Anticommuting sets for a cluster–Ising model on an infinite decorated chain of four sites per cell

Each site has a spin ½ with Pauli matrices X, Y, Z, and a string is a product of these. H is the sum of h over all shifts of the site numbers by multiples of 4. Enclose the ground-state energy per cell, e₀, for
  (a) h = −3X₁Z₂Z₃Z₆ − Z₁Z₂Z₅X₆Z₈Z₁₀ − 3Z₁X₃ − 3Z₂X₄ + 4Y₁Y₂ + 4Y₁Y₃ + 4Y₁Y₆ + 4Y₂Y₄ + Y₂Y₆
  (b) h = −2X₁Z₂Z₃Z₆ − Z₁Z₂Z₅X₆Z₈Z₁₀ − Z₁X₃ − 2Z₂X₄ − Y₁Y₂ − 2Y₁Y₃ − Y₁Y₆ + Y₂Y₄ + Y₂Y₆

Bounds are rounded outwards (lower ones down, upper ones up). Percentages come from the rounded numbers as printed.

(a) Giving each term its own lowest eigenvalue, e₀ ≥ −27. After averaging the state over shifts, a string and its shifts have the same mean. These terms anticommute:
  X₁Z₂Z₃Z₆ with Y₂Y₄, Y₅Y₆, Y₆Y₈, Y₆Y₁₀
  Z₁Z₂Z₅X₆Z₈Z₁₀ with Y₁Y₃, Y₂Y₄, Y₅Y₇, Y₉Y₁₀, Y₁₀Y₁₂, Y₁₀Y₁₄
  Z₁X₃ with Y₁Y₂, Y₁Y₆
  Z₂X₄ with Y₁Y₂, Y₂Y₆
  Y₁Y₆ with X₅Z₆Z₇Z₁₀, Z₅Z₆Z₉X₁₀Z₁₂Z₁₄, Z₆X₈
  Y₂Y₆ with X₅Z₆Z₇Z₁₀, Z₅Z₆Z₉X₁₀Z₁₂Z₁₄, Z₆X₈
A sum Σ aP of mutually anticommuting strings squares to Σ a², so it is at least −√(Σ a²). Splitting the terms into such groups,
  4Y₁Y₂ − 3Z₁X₃ ≥ −√(16 + 9) = −5
  4Y₁Y₃ − Z₁Z₂Z₅X₆Z₈Z₁₀ ≥ −√(16 + 1) = −√17
  4Y₂Y₄ − 3X₁Z₂Z₃Z₆ ≥ −√(16 + 9) = −5
  4Y₁Y₆ − 3Z₆X₈ ≥ −√(16 + 9) = −5
  Y₂Y₆ ≥ −1
and e₀ ≥ −16 − √17 ≥ −20.1232.

Putting a = ⟨P⟩ gives Σ⟨P⟩² ≤ 1 on any such set. These inequalities can be added with weights, even where the sets overlap. The weighted sets
  1 × {Z₁X₃, Y₁Y₂}
  6 × {Z₂X₄, Y₁Y₂}
  7 × {X₁Z₂Z₃Z₆, Y₂Y₄}
  6 × {Z₁X₃, Y₁Y₆}
  2 × {Z₂X₄, Y₂Y₆}
  1 × {Y₁Y₆, X₅Z₆Z₇Z₁₀}
  6 × {Z₁Z₂Z₅X₆Z₈Z₁₀, Y₁Y₃}
add up to 8⟨X₁Z₂Z₃Z₆⟩² + 6⟨Z₁Z₂Z₅X₆Z₈Z₁₀⟩² + 7⟨Z₁X₃⟩² + 8⟨Z₂X₄⟩² + 7⟨Y₁Y₂⟩² + 6⟨Y₁Y₃⟩² + 7⟨Y₁Y₆⟩² + 7⟨Y₂Y₄⟩² + 2⟨Y₂Y₆⟩² ≤ 29. By Cauchy–Schwarz, with each squared coupling divided by its coefficient in that sum,
  ⟨h⟩² ≤ 29·(9/8 + 1/6 + 9/7 + 9/8 + 16/7 + 16/6 + 16/7 + 16/7 + 1/2) = 33437/84,
so e₀ ≥ −19.9515.

For an upper bound, take these blocks side by side (unnormalized, with Z = 1 on ↑), repeated every four sites:
  3|↑↑⟩ + (1 + 3i)|↑↓⟩ + (−1 − 3i)|↓↑⟩ + 3|↓↓⟩ on sites 1 and 3, with ⟨Y₁⟩ = −18/19, ⟨Z₁⟩ = 0, ⟨X₁Z₃⟩ = −6/19, ⟨Y₁Y₃⟩ = −1, ⟨Z₁X₃⟩ = 6/19
  2|↑↑⟩ + (1 − 2i)|↑↓⟩ + (−1 + 2i)|↓↑⟩ + 2|↓↓⟩ on sites 2 and 4, with ⟨Y₂⟩ = 8/9, ⟨Z₂⟩ = 0, ⟨X₂Z₄⟩ = −4/9, ⟨Y₂Y₄⟩ = −1, ⟨Z₂X₄⟩ = 4/9
A term's mean is the product of its parts' means in the blocks. This gives ⟨h⟩ = −3·(6/19) − 3·(4/9) + 4·(−18/19)·(8/9) + 4·(−1) + 4·(−18/19)·(8/9) + 4·(−1) + (8/9)·(8/9) ≤ −16.2274.

Hence −19.9515 ≤ e₀ ≤ −16.2274, a gap of 23% of the trial energy's depth below the spectrum's mean (at 0). A ring of 12 sites gives −16.878 (uncertified).

(b) Term by term, e₀ ≥ −12. Grouping the terms,
  −Z₁X₃ − Y₁Y₆ ≥ −√(1 + 1) = −√2
  −2Y₁Y₃ − Z₁Z₂Z₅X₆Z₈Z₁₀ ≥ −√(4 + 1) = −√5
  −2Z₂X₄ + Y₂Y₆ ≥ −√(4 + 1) = −√5
  Y₂Y₄ − 2X₁Z₂Z₃Z₆ ≥ −√(1 + 4) = −√5
  −Y₁Y₂ ≥ −1
and e₀ ≥ −1 − √2 − 3√5 ≥ −9.1225.

The weighted sets
  2 × {Z₁X₃, Y₁Y₂}
  3 × {Z₂X₄, Y₁Y₂}
  5 × {X₁Z₂Z₃Z₆, Y₂Y₄}
  2 × {Z₁X₃, Y₁Y₆}
  5 × {Z₂X₄, Y₂Y₆}
  3 × {Y₁Y₆, X₅Z₆Z₇Z₁₀}
  7 × {Z₁Z₂Z₅X₆Z₈Z₁₀, Y₁Y₃}
add up to 8⟨X₁Z₂Z₃Z₆⟩² + 7⟨Z₁Z₂Z₅X₆Z₈Z₁₀⟩² + 4⟨Z₁X₃⟩² + 8⟨Z₂X₄⟩² + 5⟨Y₁Y₂⟩² + 7⟨Y₁Y₃⟩² + 5⟨Y₁Y₆⟩² + 5⟨Y₂Y₄⟩² + 5⟨Y₂Y₆⟩² ≤ 27. By Cauchy–Schwarz,
  ⟨h⟩² ≤ 27·(4/8 + 1/7 + 1/4 + 4/8 + 1/5 + 4/7 + 1/5 + 1/5 + 1/5) = 10449/140,
so e₀ ≥ −8.6392.

For an upper bound, start from the uniform mixture with Z₁X₃ = Y₁Y₃ = Z₂X₄ = X₁Z₂Z₃Z₆ = 1, repeated every four sites. With c = cos θ and s = sin θ, U = exp(iθG/2) has U†PU = cP + i·sPG if P anticommutes with G. Apply U, with all its repeats, in turn for
  G = Y₁X₆X₈, c₁ = 40/41, s₁ = 9/41
  G = X₁Y₂X₃, c₂ = 40/41, s₂ = 9/41
Only products of the fixed strings have nonzero means in the starting state, so ⟨X₁Z₂Z₃Z₆⟩ = ⟨Z₁X₃⟩ = ⟨Z₂X₄⟩ = c₁c₂ = 1600/1681, ⟨Z₁Z₂Z₅X₆Z₈Z₁₀⟩ = ⟨Y₂Y₄⟩ = ⟨Y₂Y₆⟩ = 0, ⟨Y₁Y₂⟩ = c₁s₂ = 360/1681, ⟨Y₁Y₃⟩ = 1, ⟨Y₁Y₆⟩ = s₁c₂ = 360/1681. This gives ⟨h⟩ = −2·(1600/1681) − 1600/1681 − 2·(1600/1681) − 360/1681 − 2 − 360/1681 ≤ −7.1873.

Hence −8.6392 ≤ e₀ ≤ −7.1873, a gap of 20% of the trial energy's depth below the spectrum's mean (at 0). A ring of 12 sites gives −7.522.